Bottom of the lowest band, from local energies, in an orthorhombic lattice with space group Pba2

A particle in the infinite continuum has H = −∇² + V, where

V = −0.4 C₁ − 0.5 C₂ − 0.8 C₃ + 0.3 C₄
C₁ = cos z
C₂ = sin z
C₃ = cos x cos y cos z
C₄ = sin 2x sin y

The coordinates are the phases bᵢ·r of the cell's reciprocal basis, so ∇² = ∂x² + 1.5∂y² + 2∂z², with energies in units of ħ²b₁²/2m. Reciprocal vectors G = (h, j, l) have integer entries, and |G|² = h² + 1.5j² + 2l². Bound the least energy E₀, which is measured from V's mean.

Bounds are rounded outwards (lower ones down, upper ones up). Percentages come from the printed numbers.

Term by term V ≥ −(0.4×1 + 0.5×1 + 0.8×1 + 0.3×1) = −2, and subdividing the cell proves V ≥ v = −1.31. To improve on E₀ ≥ −1.31, write H = (∇ + ∇S)†·(∇ + ∇S) + ε, with S real and periodic. Here ε = V + ∇²S − |∇S|² is the local energy of exp(−S). The first term is nonnegative and annihilates exp(−S), so min ε ≤ E₀ ≤ max ε (Barta).

Build S from C₁, C₂, C₃ and C₄. Each symmetrized wave C below has −∇²C = tC, so its coefficient in ∇Cᵢ·∇Cⱼ is that in CᵢCⱼ times (tᵢ + tⱼ − t)/2.

wave | t | size at most
C₁ | 2 | 1
C₂ | 2 | 1
C₃ | 4.5 | 1
C₄ | 5.5 | 1
C₅ = cos x cos y | 2.5 | 1
C₆ = cos 2x | 4 | 1
C₇ = cos 2y | 6 | 1
C₈ = sin 2x sin y cos z | 7.5 | 1
C₉ = sin 2x sin y sin z | 7.5 | 1
C₁₀ = cos 2z | 8 | 1
C₁₁ = sin 2z | 8 | 1
C₁₂ = sin x sin 2y cos z | 9 | 1
C₁₃ = cos 2x cos 2y | 10 | 1
C₁₄ = cos x cos y cos 2z | 10.5 | 1
C₁₅ = cos x cos y sin 2z | 10.5 | 1
C₁₆ = cos 2x cos 2z | 12 | 1
C₁₇ = cos 2y cos 2z | 14 | 1
C₁₈ = cos 4x | 16 | 1
C₁₉ = sin 3x sin 2y cos z | 17 | 1
C₂₀ = cos 2x cos 2y cos 2z | 18 | 1
C₂₁ = cos 4x cos 2y | 22 | 1

C₁² = 1/2 + (1/2) C₁₀, so |∇C₁|² = 1 − C₁₀
C₁C₂ = (1/2) C₁₁, so ∇C₁·∇C₂ = −C₁₁
C₁C₃ = (1/2) C₅ + (1/2) C₁₄, so ∇C₁·∇C₃ = C₅ − C₁₄
C₁C₄ = C₈, so ∇C₁·∇C₄ = 0
C₂² = 1/2 − (1/2) C₁₀, so |∇C₂|² = 1 + C₁₀
C₂C₃ = (1/2) C₁₅, so ∇C₂·∇C₃ = −C₁₅
C₂C₄ = C₉, so ∇C₂·∇C₄ = 0
C₃² = 1/8 + (1/8) C₆ + (1/8) C₇ + (1/8) C₁₀ + (1/8) C₁₃ + (1/8) C₁₆ + (1/8) C₁₇ + (1/8) C₂₀, so |∇C₃|² = 9/16 + (5/16) C₆ + (3/16) C₇ + (1/16) C₁₀ − (1/16) C₁₃ − (3/16) C₁₆ − (5/16) C₁₇ − (9/16) C₂₀
C₃C₄ = (1/4) C₁₂ + (1/4) C₁₉, so ∇C₃·∇C₄ = (1/8) C₁₂ − (7/8) C₁₉
C₄² = 1/4 − (1/4) C₇ − (1/4) C₁₈ + (1/4) C₂₁, so |∇C₄|² = 11/8 − (5/8) C₇ + (5/8) C₁₈ − (11/8) C₂₁

For S = s₁C₁ + s₂C₂ + s₃C₃ + s₄C₄, ε has mean −s₁² − s₂² − 0.5625 s₃² − 1.375 s₄², and its terms include C₁ times −0.4 − 2 s₁, C₂ times −0.5 − 2 s₂, C₃ times −0.8 − 4.5 s₃ and C₄ times 0.3 − 5.5 s₄.

The coefficients −0.2, −0.25, −8/45 and 3/55 would make ∇²S cancel V. Tuned for a term-by-term estimate, S = −0.2 C₁ − 0.25 C₂ − 0.18 C₃ + 0.054 C₄ gives
ε = −0.1247345 + 0.01 C₃ + 0.003 C₄ − 0.072 C₅ − 0.010125 C₆ − 0.0042525 C₇ − 0.024525 C₁₀ + 0.1 C₁₁ + 0.00243 C₁₂ + 0.002025 C₁₃ + 0.072 C₁₄ + 0.09 C₁₅ + 0.006075 C₁₆ + 0.010125 C₁₇ − 0.0018225 C₁₈ − 0.01701 C₁₉ + 0.018225 C₂₀ + 0.0040095 C₂₁.
The waves add up to at most 0.4477 in size, so E₀ ≥ −0.573.

Tuned for the true minimum, S = −0.12 C₁ − 0.19 C₂ − 0.17 C₃ + 0.052 C₄ gives
ε = −0.07047425 − 0.16 C₁ − 0.12 C₂ − 0.035 C₃ + 0.014 C₄ − 0.0408 C₅ − 0.00903125 C₆ − 0.00372875 C₇ − 0.02350625 C₁₀ + 0.0456 C₁₁ + 0.00221 C₁₂ + 0.00180625 C₁₃ + 0.0408 C₁₄ + 0.0646 C₁₅ + 0.00541875 C₁₆ + 0.00903125 C₁₇ − 0.00169 C₁₈ − 0.01547 C₁₉ + 0.01625625 C₂₀ + 0.003718 C₂₁.
At (0, 0, π/2), ε ≈ −0.288, and subdivision proves −0.301 ≤ ε ≤ 0.23 everywhere.

Since min ε is concave in S, it can be maximized numerically, and then proved by subdivision. The listed waves join S in order of their terms' sizes in the last ε above. The shortfall is measured from the upper end of −0.12051 ≤ E₀ ≤ −0.12050, which Ritz's method and a Schur complement give in 466 fully symmetric functions (the ground state is positive, so it has that symmetry).

waves in S | rounded coefficients of C₁, C₂, C₃, C₄ | E₀ ≥ | relative shortfall | time
C₁, C₂, C₃ and C₄ | −0.12, −0.19, −0.17, 0.053 | −0.293 | 143% | 47 ms
+ C₁₁, C₁₅ | −0.15, −0.23, −0.18, 0.055 | −0.246 | 104% | 89 ms
+ C₅, C₁₀, C₁₄ | −0.19, −0.23, −0.17, 0.053 | −0.167 | 39% | 0.2 s
+ C₆, C₁₆, C₁₇, C₁₉, C₂₀ | −0.19, −0.24, −0.17, 0.054 | −0.144 | 20% | 0.6 s
+ C₇, C₈, C₉, C₁₂, C₁₃, C₁₈, C₂₁ | −0.19, −0.24, −0.17, 0.054 | −0.139 | 15% | 1.8 s
+ 21 more from the previous row's ε | −0.20, −0.24, −0.18, 0.054 | −0.1249 | 3.7% | 1.1 s

Add one wave to C₁, C₂, C₃ and C₄ and optimize again, for six of the 17 others. C₅ with a rounded coefficient of −0.039 gives E₀ ≥ −0.224 (removing 40% of the shortfall), C₁₁ with 0.013 gives −0.253 (23%), C₁₄ with 0.0040 gives −0.285 (4.6%), C₁₅ with 0.011 gives −0.252 (24%) and C₂₀ with 0.0022 gives −0.285 (4.6%). C₁₀ removes little or nothing.

Second-order perturbation theory gives −0.4²×(1/2)/2 − 0.5²×(1/2)/2 − 0.8²×(1/8)/4.5 − 0.3²×(1/4)/5.5 ≈ −0.1244, which is provably too low, by about 3.2% of |E₀|.